Zero-range trimers of two identical ⁵²Cr bosons and one ¹⁷³Yb atom

Two identical ⁵²Cr bosons and one ¹⁷³Yb atom are at rest in the continuum, with orbital angular momentum L = 0. Units are such that ħ²/2m = 1 and 52/173. The ⁵²Cr–¹⁷³Yb and ⁵²Cr–⁵²Cr pairs have zero-range s-wave forces, which act only while the third particle's wave number q is below Λ = 1. The scattering length is a₁ = −30, −200, −3000, ∞, 5000, 100 or 20 for the first, with a₂ = −300. Enclose the trimers' energies E = −B.

Bounds and ranges are rounded outwards (lower ends down, upper ends up), with λ and each entry of Schur's maximum rounded up. Percentage excesses come from the printed bounds.

Counting levels. Below the dimer threshold, the number of levels under −B equals the number of eigenvalues above 1 of the Skorniakov–Ter-Martirosian kernel K(q, q′) on 0 < q < Λ (Birman–Schwinger). With k = ħ²/2m, a pair ij and its spectator l have kinetic energy κp² + νq², where κ = kᵢ + kⱼ and ν = kₗ + kᵢkⱼ/κ, and d(q) is the pair's inverse scattering amplitude. Passing a particle k from a pair κ to a pair κ′ contributes w/(π sin φ) times the Legendre function Q₀(z) = artanh(1/z), where sin φ = k/√(κκ′) and w counts the exchanges:
⁵²Cr–¹⁷³Yb has κ = 225/173 and ν ≈ 1.231, so d₁(q) = √(0.9466q² + 0.7689B) − 1/a₁;
⁵²Cr–⁵²Cr has κ = 2 and ν ≈ 0.8006, so d₂(q) = √(0.4003q² + (1/2)B) − 1/a₂;
w = 1 and sin φ ≈ 0.2311 give K₁₁ ≈ 1.377 Q₀[((225/173)q² + (225/173)q′² + B)/((104/173)qq′)]/√(d₁(q) d₁(q′));
w = √2 and sin φ ≈ 0.6200 give K₁₂ ≈ 0.7260 Q₀[(2q² + (225/173)q′² + B)/(2qq′)]/√(d₁(q) d₂(q′)).
K is symmetric, and its other blocks vanish. These decimals are rounded, and everything is calculated from the unrounded κ, ν and sin φ.

Scale invariance. At B = 1/a = 0 and without the cut-off, each block multiplies q^(is − 1/2) by 2w sinh(φs)/[s sin 2φ cosh(πs/2)], with q measured in units of √κ. At s = 0 these form the matrix [1.0372, 1.9443; 1.9443, 0], whose top eigenvalue is at most λ = 2.531. It falls to 1 at s₀ ∈ [1.04947, 1.04948], so when every a is infinite there is an Efimov tower, with energy ratios tending to exp(2π/s₀) ≈ 398.2. Since Q₀ is positive and falls as B grows, Schur's test rules out levels below −B if d(q) ≥ λq√(ν/κ) for all q < Λ. Take a₁ = 20, where the threshold is at B ≈ 0.003251. The worst q is Λ, so B ≤ max of κ(λΛ√(ν/κ) + 1/a)² − νΛ², that is of 6.98 and 4.31.

Sharper tests. A trace of K² or K⁴ below 1 also excludes levels. For two-sided bounds, K is interpolated at n Gauss points on each of about 5 panels (more at shallower depths). Analyticity bounds the error in the Hilbert–Schmidt norm by a δ ∝ 3⁻ⁿ, and no eigenvalue moves by more. For the lowest level:
test | B ≥ | B ≤ | its excess over the best lower bound | time
Schur's test | – | 6.98 | 9656% | <0.01 s
tr K² < 1 | – | 0.115 | 61% | 0.06 s
tr K⁴ < 1 | – | 0.0778 | 8.7% | 0.06 s
n = 7, δ ≈ 0.086 | 0.049 | 0.11 | 54% | 0.09 s
n = 10, δ ≈ 0.0032 | 0.0705 | 0.0726 | 1.5% | 0.07 s
n = 14, δ ≈ 4.0×10⁻⁵ | 0.071533 | 0.071558 | 0.017% | 0.1 s
n = 19, δ ≈ 1.6×10⁻⁷ | 0.07154552 | 0.07154576 | 0.00034% | 0.1 s
At that level K's largest eigenvalues in size are about 1.000, −0.571, 0.176, −0.106 and 0.032; all but the 1 are slack in the traces. The leading eigenvector is 64% ⁵²Cr–¹⁷³Yb and 36% ⁵²Cr–⁵²Cr. As the depth below threshold shrinks, the three highest eigenvalues rise (uncertified; the trace runs over all, unrounded):
depth | first | second | third | tr K²
7 | 0.0331 | 9.8×10⁻⁵ | 4.2×10⁻⁷ | 0.001477
0.7 | 0.3374 | 0.0162 | 0.00096 | 0.1520
0.07 | 0.9929 | 0.1734 | 0.0312 | 1.350
0.007 | 1.588 | 0.4919 | 0.1403 | 3.639
0.0007 | 2.037 | 0.7898 | 0.2630 | 6.113
7×10⁻⁶ | 2.431 | 0.9988 | 0.3433 | 8.482
7×10⁻⁸ | 2.489 | 1.024 | 0.3521 | 8.836

The spectrum, with n = 19 (14 for the last column) and up to five levels. Depths are measured from the threshold.
a₁ | threshold B | depths of the levels | any other is shallower than
−30 | 0 | [0.04387, 0.04388] | 1×10⁻⁹
−200 | 0 | [0.05241, 0.05242]; [3.019×10⁻⁵, 3.020×10⁻⁵] | 1×10⁻⁹
−3000 | 0 | [0.05390, 0.05391]; [9.159×10⁻⁵, 9.161×10⁻⁵] | 1×10⁻⁹
∞ | 0 | [0.05401, 0.05402]; [9.703×10⁻⁵, 9.704×10⁻⁵] | 1×10⁻⁹
5000 | 5.202×10⁻⁸ | [0.05407, 0.05408]; [0.0001003, 0.0001004]; [3.028×10⁻⁸, 3.029×10⁻⁸] | 1×10⁻⁹
100 | 0.0001301 | [0.05716, 0.05717]; [0.0002009, 0.0002010] | 1×10⁻⁸
20 | 0.003251 | [0.06829, 0.06830]; [6.374×10⁻⁶, 6.377×10⁻⁶] | 3×10⁻⁷
At a₁ = −30, −200 and −3000 the trimer is Borromean, as no pair binds.